Temple's bound by hand for the lowest S level of charges −1, −2, +7 with masses 8, 1, ∞

Particles 1, 2 and 3 have charges −1, −2, +7 and masses 8, 1, ∞, and move in continuous space. With ħ = 1,
H = p₁²/16 + p₂²/2 − 7/r₁ − 14/r₂ + 2/r₁₂,
where r₁ and r₂ are measured from particle 3.
The S sector has L = 0 and even parity. Its continuum starts at E∞ = −196, the 1s energy of the pair (1, 3). Enclose its lowest level E₁ with a single exponential, relative to the binding energy B = E∞ − E₁.

Bounds are rounded outwards (lower ones down, upper ones up). Gaps and the final percentages come from the printed numbers.

The next level. Removing the positive term 2/r₁₂ lowers the first levels to −294 (1s1s) and −220.5 (1s2s), so, rounding down, E₂ ≥ −220.5. With no level in between, (H − E₁)(H + 220.5) ≥ 0, which is Temple's E₁ ≥ ⟨H⟩ − σ²/(−220.5 − ⟨H⟩) for a state with ⟨H⟩ < −220.5 and variance σ².

An uncorrelated function. Take φ = exp(−56r₁ − 13r₂), with θᵢ the angle at particle i:
Hφ/φ = −280.5 − 1/r₂ + 2/r₁₂.
Here ⟨1/r₂⟩ = 13 and ⟨1/r₁₂⟩ ≈ 12.16403, so ⟨H⟩ ≈ −280.5000 − 13.0000 + 24.3281 = −269.1719, which rounds up to −269.171. Also ⟨1/r₁₂²⟩ ≈ 272.3084, ⟨1/r₂²⟩ = 338 and ⟨1/(r₂r₁₂)⟩ ≈ 248.4772. The covariances of 1/r₂ and 1/r₁₂ are
[169.0, 90.34; 90.34, 124.3].
Weighted by the coefficients in Hφ/φ, the diagonal gives 169 + 497 and the cross terms −361, so σ² ≈ 305. Subtracting 305/48.671 gives −275.44 ≤ E₁ ≤ −269.171.

A correlated function. Take φ = exp(−56r₁ − 14r₂ + 1.45r₁₂):
Hφ/φ ≈ −295.18266 + 0.36875/r₁₂ + 10.15 cos θ₁ + 20.3 cos θ₂.
Here ⟨1/r₁₂⟩ ≈ 11.6944, ⟨cos θ₁⟩ ≈ 0.234721 and ⟨cos θ₂⟩ ≈ 0.938886, so ⟨H⟩ ≈ −295.18266 + 4.31231 + 2.38242 + 19.05939 = −269.42854, which rounds up to −269.4285. The covariances of 1/r₁₂, cos θ₁ and cos θ₂ are
[113, −0.210, −0.839; −0.210, 0.317, −0.0150; −0.839, −0.0150, 0.0243].
Weighted by the coefficients in Hφ/φ, the diagonal gives 15.4 + 32.7 + 10.0 and the cross terms −20.3, so σ² ≈ 37.8. Subtracting 37.8/48.9285 gives −270.202 ≤ E₁ ≤ −269.4285.

For scale, a separate calculation with 91 Hylleraas terms gives −269.54177 ≤ E₁ ≤ −269.54147, whose upper end gives B ≈ 73.5. These are several choices of exp(−αr₁ − βr₂ + γr₁₂), some tuned on a coarse grid:
choice | α, β, γ | E₁ ≤ | σ² | E₁ ≥ | gap/B
hydrogenic | 56, 14, 0 | −268.016 | 561 | −279.9 | 0.16
tuned for ⟨H⟩ at γ = 0 | 55.5, 12.5, 0 | −269.393 | 314 | −275.82 | 0.087
tuned for Temple at γ = 0 | 56, 13, 0 | −269.171 | 305 | −275.44 | 0.085
tuned for ⟨H⟩ | 55.5, 12.5, 0.35 | −269.460 | 226 | −274.08 | 0.063
tuned for Temple | 56, 14, 1.45 | −269.4285 | 37.8 | −270.202 | 0.011
exact cusps | 56, 14, 16/9 | −269.421 | 54.56 | −270.537 | 0.015

One more term, ψ = (1 + t f) exp(−56r₁ − 14r₂ + 1.45r₁₂), with t chosen for the lower bound:
f | t | E₁ ≤ | σ² | E₁ ≥ | gap/B
r₁₂² | −1.2 | −269.309 | 38.5 | −270.098 | 0.011
r₁r₂ cos θ₃ | 6.5 | −269.480 | 15.9 | −269.805 | 0.0044
r₂ | 0.14 | −269.461 | 33.74 | −270.151 | 0.0094
r₂² | 1.8 | −269.4557 | 33.12 | −270.133 | 0.0092
(r₁₂ − r₂) | −0.11 | −269.442 | 35.2 | −270.162 | 0.0098
The table leaves out f = r₁₂, (r₁ − r₂)², r₁r₂ and r₁, each of which removes under 3% of the lower bound's error. For f = r₁r₂ cos θ₃, in Lehmann's form, E₁ ≥ −220.5 + ‖(H + 220.5)ψ‖²/⟨ψ|H + 220.5|ψ⟩ ≈ −220.5 − (2431.81 − 5.58509t + 0.396722t²)/(48.9285 + 0.00845388t − 0.00136265t²), which at t = 6.5 is at least −269.805.

Measured from −269.54147, that function's upper bound is 0.084% of B higher and its lower bound 0.36% lower, against 33% without repulsion.